An image state above a dielectric film in a pressing field

A film of thickness d = 2 and permittivity 2 lies on a metal, so v = (1/12)/z + (2/9)Σ (−1/3)ⁿ⁻¹/(z + 2n) over n ≥ 1. In atomic units H = −½ d²/dz² + V on the continuum z > 0, with a hard wall at 0 and V = −v + 0.0002z. Enclose E, the lowest level.

Bounds are rounded outwards (lower ones down, upper ones up), and coefficients so as to raise the parabola. Gaps and percentages come from the printed numbers.

Near 0, v ≈ (1/12)/z + 0.09589, and far out v ≈ 0.25/z − 0.25/z². Since V ≥ −0.25/z, the Coulomb level with no nodes, n = 1, gives E ≥ −0.25²/(2·1²) = −1/32. V is concave in z², so it lies below the parabola −0.03212 + 0.0001138z² that touches at z = 10. Its frequency is ω = √0.0002276, so E ≤ −0.03212 + 1.5ω ≤ −0.00949.

The positive function ψ = z (z + 3.3)^(0.396) exp(−0.218z) has
  Hψ/ψ = V − 0.023762 + 0.098/z + 0.206328/(z + 3.3) + 0.119592/(z + 3.3)².
Interval arithmetic shows that this exceeds −0.0187 everywhere, so by Barta's theorem E does too.
Some values, each from the unrounded v:
z | z·v | V | parabola | Hψ/ψ
0.2 | 0.101 | −0.503 | −0.0321 | 0.0318
0.8 | 0.137 | −0.171 | −0.0320 | −0.0147
2 | 0.175 | −0.0869 | −0.0317 | −0.0185
4 | 0.202 | −0.0497 | −0.0303 | −0.0185
6 | 0.215 | −0.0347 | −0.0280 | −0.0185
8 | 0.223 | −0.0262 | −0.0248 | −0.0185
10 | 0.228 | −0.0208 | −0.0207 | −0.0185
20 | 0.238 | −0.00791 | 0.0134 | −0.0177
40 | 0.244 | 0.00190 | 0.150 | −0.0146

Temple's E ≥ ⟨H⟩ − variance/(ρ − ⟨H⟩) needs a floor ρ under all but one level. Counting nodes in a staircase below V gives ρ = −0.0013. The trial φ = z (1 + (53/300)z)exp(−0.26z) has Hφ = z (3901/90000 − (8957/1500000)z)exp(−0.26z) + (V + (1/12)/z)φ, so ⟨H⟩ ≈ 0.01636 − 0.03632 + 0.00157 = −0.01839, the first term being kinetic, with variance 3.48e-6. Subtracting 3.48e-6/0.0171 gives E ≥ −0.01860.

Lehmann's and Ritz's bounds from z (1 + (α − 1/12)z)exp(−αz), with a geometric sequence of α chosen afresh in each row. The moments (uncertified) are Ritz's, and the variance is that of the mixture with the highest Temple bound. Gaps are relative to the last ⟨v⟩.
functions | first α | ratio | ⟨z⟩ | ⟨v⟩ | variance | lower | upper | gap/⟨v⟩ | seconds, given the α
1 | 0.26 | – | 7.86 | 0.0363 | 3.5e-6 | −0.01860 | −0.01838 | 0.0061 | 0.02
2 | 0.24 | 2 | 8.10 | 0.0359 | 1.3e-7 | −0.0184170 | −0.0184098 | 2.0e-4 | 0.01
3 | 0.24 | 1.5 | 8.04 | 0.0361 | 8.0e-8 | −0.0184148 | −0.0184118 | 8.3e-5 | 0.02
5 | 0.2 | 1.3 | 8.03 | 0.0361 | 1.0e-7 | −0.01841293 | −0.01841222 | 2.0e-5 | 0.03
8 | 0.2 | 1.3 | 8.03 | 0.0361 | 1.4e-9 | −0.0184122949 | −0.0184122891 | 1.6e-7 | 0.1

So −0.0184122949 ≤ E ≤ −0.0184122891. Half of the variance comes from z < 1.3 with one function, and from z < 27 with 8. Relative to ⟨v⟩, the earlier lower bounds fall short of the best upper one by 36% (Coulomb) and 0.80% (Barta).

Varying the pressing field:
the pressing field | parabola | lower | upper
0.00007 | −0.01079 | −0.019472 | −0.019471
0.00014 | −0.01009 | −0.018898 | −0.018897
0.0002 | −0.00949 | −0.018413 | −0.018412
0.00028 | −0.0087 | −0.017776 | −0.017775
0.00056 | −0.0061 | −0.015622 | −0.015621